Ground-state bootstrap of a Kerr oscillator with two- and four-photon driving

A bosonic mode a has, with no cut-off on the number of quanta,
  H = 0.25a†³a³ + 0.5a†²a² − 3a†a − 2(a†² + a²) − 0.25(a†⁴ + a⁴) − 0.5(a†²a + a†a²).
Bound its lowest eigenvalue E₀ on both sides.

Bounds, including derived ones, are rounded outwards (lower ones down, upper ones up). Widths and growth factors come from the printed numbers, and keep two significant digits.

Means are taken in a ground state, averaged over complex conjugation, so they are real. The equation of motion is
  [a, H] = 0.75a†²a³ − a†³ + a†a² − a†a − 0.5a² − 4a† − 3a
For y(m, n) = ⟨a†ᵐaⁿ⟩, stationarity is the recursion
  0.75(m − n) y(m + 2, n + 2) + n y(m + 3, n − 1) + 0.25(m − n)(3m + 3n + 1) y(m + 1, n + 1) − m y(m − 1, n + 3) − 0.5(m − 2n) y(m + 1, n) − 0.5(2m − n) y(m, n + 1) + 1.5n(n − 1) y(m + 2, n − 2) + 4n y(m + 1, n − 1) + 0.25(m − n)(m² + mn + n² − m − n − 12) y(m, n) − 4m y(m − 1, n + 1) − 1.5m(m − 1) y(m − 2, n + 2) + 0.5n(n − 1) y(m, n − 1) − 0.5m(m − 1) y(m − 1, n) + n(n − 2)(n − 1) y(m + 1, n − 3) + 2n(n − 1) y(m, n − 2) − 2m(m − 1) y(m − 2, n) − m(m − 2)(m − 1) y(m − 3, n + 1) + 0.25n(n − 3)(n − 2)(n − 1) y(m, n − 4) − 0.25m(m − 3)(m − 2)(m − 1) y(m − 4, n) = 0
Some of its first cases, as ⟨[O, H]⟩ = 0, are
  O = a: 0.75⟨a†²a³⟩ − ⟨a³⟩ + ⟨a†a²⟩ − 0.5⟨a²⟩ − ⟨a†a⟩ − 7⟨a⟩ = 0
  O = a²: 1.5⟨a†²a⁴⟩ + 1.5⟨a†a³⟩ − ⟨a³⟩ − 2⟨a†a²⟩ − 8⟨a²⟩ − 8⟨a†a⟩ − ⟨a⟩ − 4 = 0
  O = a†a²: 0.75⟨a†³a⁴⟩ + ⟨a⁵⟩ − 2⟨a†a⁴⟩ + 2.5⟨a†²a³⟩ − 1.5⟨a†²a²⟩ + ⟨a³⟩ − 10⟨a†a²⟩ − ⟨a†a⟩ − 4⟨a⟩ = 0
  O = a³: 2.25⟨a†²a⁵⟩ + 7.5⟨a†a⁴⟩ − 3⟨a†²a³⟩ − 1.5⟨a⁴⟩ − 3⟨a†a³⟩ − 4.5⟨a³⟩ − 21⟨a†a²⟩ − 3⟨a²⟩ − 18⟨a⟩ = 0
No operator lowers the ground energy, so ⟨O†[H, O]⟩ ≥ 0:
  O = a: −0.75⟨a†³a³⟩ + ⟨a⁴⟩ − ⟨a†²a²⟩ + 1.5⟨a†a²⟩ + 4⟨a²⟩ + 3⟨a†a⟩ ≥ 0
  O = a†: 0.75⟨a†³a³⟩ − ⟨a⁴⟩ + 3.25⟨a†²a²⟩ − 1.5⟨a†a²⟩ − 4⟨a²⟩ − ⟨a†a⟩ − 2⟨a⟩ − 3 ≥ 0
  O = a†a: 4⟨a⁴⟩ + 0.5⟨a†a²⟩ + 8⟨a²⟩ ≥ 0
  O = a²: −1.5⟨a†⁴a⁴⟩ + 2⟨a†a⁵⟩ − 3.5⟨a†³a³⟩ + 3⟨a†²a³⟩ + 3⟨a⁴⟩ + 8⟨a†a³⟩ + 5⟨a†²a²⟩ + ⟨a†a²⟩ + 4⟨a²⟩ ≥ 0
  O = a†²: 1.5⟨a†⁴a⁴⟩ − 2⟨a†a⁵⟩ + 15.5⟨a†³a³⟩ − 3⟨a†²a³⟩ − 7⟨a⁴⟩ − 8⟨a†a³⟩ + 34⟨a†²a²⟩ − 15⟨a†a²⟩ − 20⟨a²⟩ + ⟨a†a⟩ − 12⟨a⟩ − 10 ≥ 0

For a short certificate, H equals −21.05 + v†Gv, where the positive pivots of G's Gaussian elimination show that it is a sum of squares:
  v = (a†a², a², a†a, a†², a, a†, 1), G = [0.25, 0.2375, −0.2375, 0, −0.8964, −0.2902, 0.562; 0.2375, 1.05362, 0.5165, −0.25, −1.46, −0.1809, −3.419; −0.2375, 0.5165, 0.913, −0.2263, 0.32553, 0.3383, −4.149; 0, −0.25, −0.2263, 0.07618, 0.1809, −0.02833, 1.204; −0.8964, −1.46, 0.32553, 0.1809, 3.70038, 0.9578, 0.774; −0.2902, −0.1809, 0.3383, −0.02833, 0.9578, 0.3799, −1.05564; 0.562, −3.419, −4.149, 1.204, 0.774, −1.05564, 20.51774], pivots ≈ 0.25, 0.83, 0.022, 4.7×10⁻⁴, 0.021, 0.0013, 0.0094
So E₀ ≥ −21.05.

By themselves, squares O†O with O above degree 3 add nothing, since their leading terms can't cancel. They count in the rows that impose both ⟨O†O⟩ ≥ 0 and ⟨O†[H, O]⟩ ≥ 0. The table has the least and greatest ⟨H⟩ that the constraints allow, for all O up to a degree, from exactly checked semidefinite duals. The width between them is relative to 0.633, the best upper bound's gain over the best coherent state, whose energy is about −20.368.

constraints | free moments | lower | upper | width | seconds
squares only | 15 | −21.0030 | none | — | 0.02
both, degree 3 | 19 | −21.0030 | −6.158 | 23 | 0.07
both, degree 4 | 24 | −21.001586 | −9.839 | 18 | 0.1
both, degree 5 | 29 | −21.001492029 | −9.896 | 18 | 0.3
both, degree 6 | 34 | −21.001491954 | −15.825 | 8.2 | 0.5
both, degree 7 | 39 | −21.001491954 | −21.00149145 | 8.0×10⁻⁷ | 0.9

A trial state with 70 oscillator states gives E₀ ≤ −21.001491953. With constraints left out at degree 6, and a looser tolerance that alone can cost up to 7×10⁻⁹, each bound's distance from the opposite end of the best interval, [−21.001491954, −21.001491953], grows by the factor in brackets:

restriction | lower | upper
O above degree 3 only annihilates | −21.00190 (×4.1×10⁵) | −9.790 (×2.2)
O above degree 3 has at most one creation operator | −21.001512 (×20000) | −9.844 (×2.2)
⟨O†[H, O]⟩ ≥ 0 only to degree 5, stationarity kept | −21.001491958 (×5.0) | −10.416 (×2.0)
⟨O†O⟩ only to degree 5 | −21.001491968 (×15) | −10.632 (×2.0)

With ⟨H⟩ at most the trial state's energy, the constraints bound other means, beside uncertified values.

mean of | certified at degree 6 | an optimum with squares only
a†a | [3.85485, 3.85486] | 3.86
a†²a² | [13.64805, 13.64806] | 13.65
a† + a | [3.90180, 3.90181] | 3.90
a†² + a² | [7.25054, 7.25055] | 7.25

The best coherent state, rounded to a = 1.9, gives E₀ ≤ −20.367. The ratio ⟨a†²a²⟩/⟨a†a⟩² is in [0.9184, 0.9185], so the number distribution is narrower than Poisson's. The variance of a + a† is in [0.7361, 0.7363], below the vacuum's 1.